Anharmonic zero-point energy of FAsCl

In dimensionless normal coordinates q ∈ ℝ³, without rotational and Coriolis terms, model FAsCl by H = Σωᵢ(pᵢ² + qᵢ²)/2 + V₃ + V₄ + 0.005Σqᵢ⁶, with pᵢ = −i∂ᵢ. In cm⁻¹, ω₁ = 666 (As–F stretch), ω₂ = 408 (As–Cl stretch) and ω₃ = 207 (bend), and

V₃ = −36q₁³ + 8.2q₁²q₂ − 12q₁q₂q₃ + 13q₁q₃² − 18q₂³ − 4q₂²q₃ − 4.7q₃³,
V₄ = 2.6q₁⁴ − 0.26q₁²q₂² − 4q₁²q₃² + 0.97q₂⁴ − 0.33q₂²q₃² + 0.49q₃⁴.

These are the leading terms, rounded, of a fit to B3LYP/def2-TZVPP gradients, and the sextic wall is added by hand. Bound the lowest eigenvalue E. All claims are about this model, not about experiment.

Bounds, including any figure marked "at least", are rounded outwards (lower ones down, upper ones up), and the threshold for t is rounded up. Widths and percentages come from the printed numbers.

The wall is needed. Without it, the potential along q = t(1, 0, 1) is 436.5t² − 27.7t³ − 0.91t⁴, negative beyond t = 11.5, so a wave packet moved out there has arbitrarily low energy.

The harmonic ground state has energy 640.5, plus ¾(2.6 + 0.97 + 0.49) + ¼(−0.26 − 4 − 0.33) = 1.8975 from V₄ and 0.028125 from the wall. So E ≤ 642.425625. At second order, V₃'s mean slopes lower this by 47.5²/1332 + 22.9²/816 + 9.05²/414 = 2.534, and its three-quantum states by 0.778 (0.486 from q₁³). The result, 639.114, is no bound.

For polynomials Wᵢ(q), ‖(∂ᵢ + Wᵢ)ψ‖² ≥ 0 says that pᵢ² ≥ ∂ᵢWᵢ − Wᵢ². So E ≥ L if the potential plus Σωᵢ(∂ᵢWᵢ − Wᵢ²)/2 − L is a sum of squares. A semidefinite program finds W and a Gram matrix of size 20, which are then made exact and checked. The slack is the distance from L to the best upper bound, 639.156, relative to the 3.27 by which the harmonic state lies above that.

terms in Wᵢ | coefficients | L | slack | time
linear | 12 | 434.3 | 6260% | 100 ms
linear, and qᵢ², qᵢ³ | 18 | 617.9 | 650% | 100 ms
any quadratic (without qᵢ³) | 30 | 602.0 | 1140% | 100 ms
cubic in qᵢ and one other mode | 48 | 634.0 | 158% | 200 ms
any cubic | 60 | 638.93 | 6.9% | 200 ms

Ritz's method gives E ≤ 639.914 with up to 2 quanta (10 states), 639.157 with up to 4 quanta (35 states) and 639.156 with up to 6 quanta (84 states). Up to 14 quanta change none of these digits.

The last certificate's largest terms are

W₁ ≈ q₁ − 0.054q₁² − 0.05 + 0.011q₃² − 0.009q₂q₃
W₂ ≈ q₂ − 0.044q₂² − 0.039 + 0.01q₁² − 0.01q₁q₃
W₃ ≈ 0.999q₃ − 0.031 + 0.025q₁q₃ − 0.022q₃² − 0.011q₁q₂

To first order, −36q₁³ calls for 3·(−36)/1998 = −0.054 as the coefficient of q₁² in W₁; the optimum has −0.054. The dual program is a relaxation: it minimizes the energy over moments of q that obey just these inequalities. The next table gives the fall in L when one Wᵢ alone is kept linear, and uncertified moments for linear W / cubic W / the best Ritz state.

mode | loss | ⟨q⟩ | ⟨q²⟩ | ⟨q⁴⟩
1 (666) | 88 | 0.038 / 0.071 / 0.071 | 0.792 / 0.510 / 0.509 | 87.99 / 0.58 / 0.79
2 (408) | 37 | 0.029 / 0.056 / 0.056 | 0.689 / 0.506 / 0.506 | 34.76 / 0.71 / 0.77
3 (207) | 5.9 | 0.026 / 0.044 / 0.044 | 0.890 / 0.504 / 0.504 | 93.13 / 0.76 / 0.76

Of the first row's slack, the second row (one-mode terms) removes 90%, and the fourth (those and pairs of modes) 97%. For this model of FAsCl, 638.93 ≤ E ≤ 639.156, a width of 0.035% of E. The harmonic value 640.5 is too high by at least 1.3, and the second-order one is not excluded. With the wall raised from 0.005, the same methods give [639.08, 639.22] (width 0.14) at 0.015 and [639.25, 639.43] (width 0.18) at 0.05.

Gaps and ratios use the printed bounds unless stated. Intermediate decimals and uncertified values are each rounded from full precision, but the second-order result uses the printed terms. The final lower bound is the row 'any cubic', and needs its whole certificate, not just the terms printed.